The scattering parameter of the potential 1/(1 + r)⁶ in the p wave, bounded by its Born series

In the continuum in three dimensions, H = −∇² + g v(r) (ħ = 1, mass ½), with v(r) = 1/(1 + r)⁶. At zero energy and ℓ = 1 the radial function R approaches r − a/r². How tightly do N Born terms confine a at g = −147 and g = 4000, and what changes with v divided by 1 + r²?

Bounds are rounded outwards (lower ones down, upper ones up), as is the limit on the eigenvalues x, but coefficients in formulas go to the nearest. Percentages, except shares of μ, come from the printed numbers.

In the Born series a = m₀g − m₁g² + m₂g³ − …, each order inserts v and the zero-energy Green function min(r, s)/(3 max(r, s)²) once more. Piecewise Taylor polynomials enclose these nested integrals in 2.1 s:

m₀ = ∫ r⁴ v dr/3 = 1/15 ≈ 0.06666667
m₁ ≈ 0.00005291005, m₂ ≈ 2.096669×10⁻⁷, m₃ ≈ 1.115586×10⁻⁹, m₄ ≈ 6.532266×10⁻¹², m₅ ≈ 3.969588×10⁻¹⁴, m₆ ≈ 2.450289×10⁻¹⁶

These are moments of a positive measure μ on the eigenvalues x of the Birman–Schwinger kernel K = √v (−∇²)⁻¹ √v, and a = ∫ g dμ/(1 + gx). Here Tr K = 1/60 ≈ 0.016667 and Tr K³ ≈ 2.7574×10⁻⁷, which exceeds each x³, so 0 < x < 1/153. For g > −153, Jensen's inequality for dμ shows that 0.0666667g/(1 + 0.000793651g) is below a for repulsion and above it for attraction. For x dμ it gives a ≤ 0.0666667g − 0.0000529101g²/(1 + 0.00396270g). For (1 − 153x)dμ, whose mean is (m₁ − 153m₂)/(m₀ − 153m₁) ≈ 0.000355652, it gives a ≥ 0.0619420g/(1 + 0.000355652g) + 0.00472468g/(1 + g/153). With m₀m₂ − m₁² ≈ 1.1178×10⁻⁸, m₀m₃ − m₁m₂ ≈ 6.3279×10⁻¹¹ and m₁m₃ − m₂² ≈ 1.5066×10⁻¹⁴, the two-point Gauss rule sharpens the first formula to (0.0666667g + 0.000324481g²)/(1 + 0.00566086g + 1.34775×10⁻⁶ g²). Decimals are shown rounded, while these formulas, the Born sums and the bounds use unrounded ones. The tables use such rules for N moments, fixing nodes at the ends of the range as needed (Radau, Lobatto), and gaps are relative to a as found by direct integration.

At g = −147 the sector has no bound state, since 147 < 153:
N | Born sum | lower | upper | gap
1 | −9.800 | −250 | −9.8 | 1380%
2 | −10.94 | −39.0 | −11.0 | 161%
3 | −11.61 | −27.4 | −12.5 | 86%
4 | −12.13 | −23.8 | −14.1 | 56%
5 | −12.58 | −22.5 | −16.1 | 37%
6 | −12.98 | −21.4 | −17.08 | 25%
7 | −13.34 | −19.9 | −17.373 | 15%
Direct integration (uncertified) gives −17.421, so the four-term sum misses by 30% and the Gauss rule by 19%.

At g = 4000 the series diverges, its radius being below m₀/m₁ ≈ 1260:
N | Born sum | lower | upper | gap
1 | 266.7 | 9 | 267 | 151%
2 | −579.9 | 63 | 236 | 101%
3 | 12840 | 102 | 217 | 67%
4 | −272800 | 120 | 198 | 46%
5 | 6416000 | 139 | 190 | 30%
6 | −1.562×10⁸ | 153 | 186 | 19%
7 | 3.858×10⁹ | 156 | 177.3 | 12%
Direct integration (uncertified) gives 170.6, so the lower bound has 65% of the slack at N = 4.

With v divided by 1 + r²:
m₀ = ∫ r⁴ v dr/3 ≈ 0.005555556
m₁ ≈ 8.869454×10⁻⁶, m₂ ≈ 3.327407×10⁻⁸, m₃ ≈ 1.500313×10⁻¹⁰
Now Tr K ≈ 0.012328 and Tr K² ≈ 0.000032135, so 0 < x < 1/176. For g > −176, 0.00460604g/(1 + 0.000754336g) + 0.000949511g/(1 + g/176) ≤ a ≤ 0.00555556g − (8.86945×10⁻⁶ g²)/(1 + 0.00375153g). At g = −147 that is −1.61 ≤ a ≤ −1.24, around the integrated −1.364, a gap of 27% instead of 86%. The Gauss rule (0.00555556g + 0.0000192976g²)/(1 + 0.00507007g + 2.10505×10⁻⁶ g²) gives a ≤ −1.331. Numerically, the largest x is 1/201.0 instead of 1/160.0, and its share of μ 21% instead of 6.1%.